The one-dimensional soft-Coulomb model of He₂⁺

Three electrons on a continuous line repel by w(r) = 1/√(r² + 1), in atomic units. Fixed nuclei of charges 2 and 2 at x = −1 and 1 attract each with v(x) = −2/√((x + 1)² + 1) − 2/√((x − 1)² + 1). E is the lowest doublet, and E′ the lowest quartet. Nuclear repulsion is not included.

Bounds, including those on v and orbital energies, are rounded outwards (lower ones down, upper ones up). Gaps come from the printed numbers.

Cutting the line at ±12 with Neumann conditions can only lower E, and v ≥ −0.335 outside. With one, two or three electrons out there, their repulsion dropped and the rest bounded as below, the energy is at least −4.592 − 0.335 = −4.927, −2.643 − 2 × 0.335 = −3.313 or −3 × 0.335 = −1.005. So a lower bound for |x| < 12 holds on the whole line, up to −4.927.

At the nuclei, v(1) = −2/√5 − 2 = −2.894. Inside the cuts, orbitals 1 to 6 have energies of at least −2.643, −2.043, −1.388, −0.988, −0.723, −0.551. Dropping w gives E ≥ −2 × 2.643 − 2.043 = −7.329.

A preliminary trial state gives E ≤ −5.58. Bazley's inequality w ≥ P[P(w + c)⁻¹P]⁻¹P − c holds for any projection P and shift c > 0. If P keeps the orbital products with energy under the cutoff −5.58 + 3c, all others stay at or above −5.58, and a finite matrix gives the bound. Projected singly, the pairs in the orbitals (1,1,2), even or odd under exchange, would trade means for harmonic means:
pair | number | ⟨w⟩ | 1/⟨1/(w + 0.02)⟩ − 0.02
(1,1) even | 1 | 0.728 | 0.657
(1,2) odd | 1.5 | 0.616 − 0.131 ≈ 0.485 | 0.438
(1,2) even | 0.5 | 0.616 + 0.131 ≈ 0.747 | 0.678
First order is about −7.329 + 0.728 + 1.5 × 0.485 + 0.5 × 0.747 ≈ −5.500. The cutoff −5.52 keeps 13 doublets and gives −5.619. The best trial state's main configurations in the first eight orbitals have these uncertified weights.
orbitals | energy | in that matrix's lowest state | in the best trial state
(1,1,2) | −2 × 2.643 − 2.043 = −7.329 | 0.9335 | 0.9189
(1,2,3) | −2.643 − 2.043 − 1.388 = −6.074 | 0.0369 | 0.0435
(1,1,4) | −2 × 2.643 − 0.988 = −6.274 | 0.0287 | 0.0339
(1,1,6) | −2 × 2.643 − 0.551 = −5.837 | 0.0007 | 0.0010
(2,2,4) | −2 × 2.043 − 0.988 = −5.074 | left out | 0.0005
(1,2,5) | −2.643 − 2.043 − 0.723 = −5.409 | left out | 0.0004
(2,3,3) | −2.043 − 2 × 1.388 = −4.819 | left out | 0.0003
all others | – | 0.0002 | 0.0015

Rayleigh–Ritz with walls at ±12 gives upper bounds, and gaps are relative to w's effect, 1.74.
c | cutoff | Neumann states | lower | upper | gap | time
0.02 | −5.52 | 13 | −5.619 | −5.584 | 2.0% | 50 ms
0.2 | −4.98 | 32 | −5.603 | −5.587 | 0.92% | 50 ms
0.5 | −4.08 | 78 | −5.5944 | −5.5887 | 0.33% | 60 ms
1 | −2.58 | 315 | −5.5913 | −5.5898 | 0.086% | 0.12 s
1.5 | −1.08 | 841 | −5.59055 | −5.59004 | 0.029% | 0.50 s
So −5.59055 ≤ E ≤ −5.59004. Removing electrons in turn (the least spin is lowest, by Lieb–Mattis) leaves He₂²⁺ in [−4.59141, −4.59140], costing 0.99863 to 0.99915, then He₂³⁺ in [−2.64254, −2.64253], costing 1.94886 to 1.94888.

The same method encloses the other state.
state | bound without w (inside the cuts) | main orbitals and weight | lower | upper | minus E
lowest quartet | −6.074 | (1,2,3), 89% | −4.79862 | −4.79840 | [0.79142, 0.79215]

Moving the two nuclei gives:
distance | nuclear repulsion | that plus E | E′ − E
1 | 4w(1) = 2.8284 | [−3.33287, −3.33208] | [1.10020, 1.10167]
1.5 | 4w(1.5) = 2.2188 | [−3.6628, −3.6610] | [0.94501, 0.94740]
2 | 4w(2) = 1.788854 | [−3.80170, −3.80118] | [0.79142, 0.79215]
2.5 | 4w(2.5) = 1.4856 | [−3.8407, −3.8394] | [0.65887, 0.66060]
3.5 | 4w(3.5) = 1.0989 | [−3.81586, −3.81496] | [0.48209, 0.48395]
So along this path the total has a local minimum between 2 and 3.5.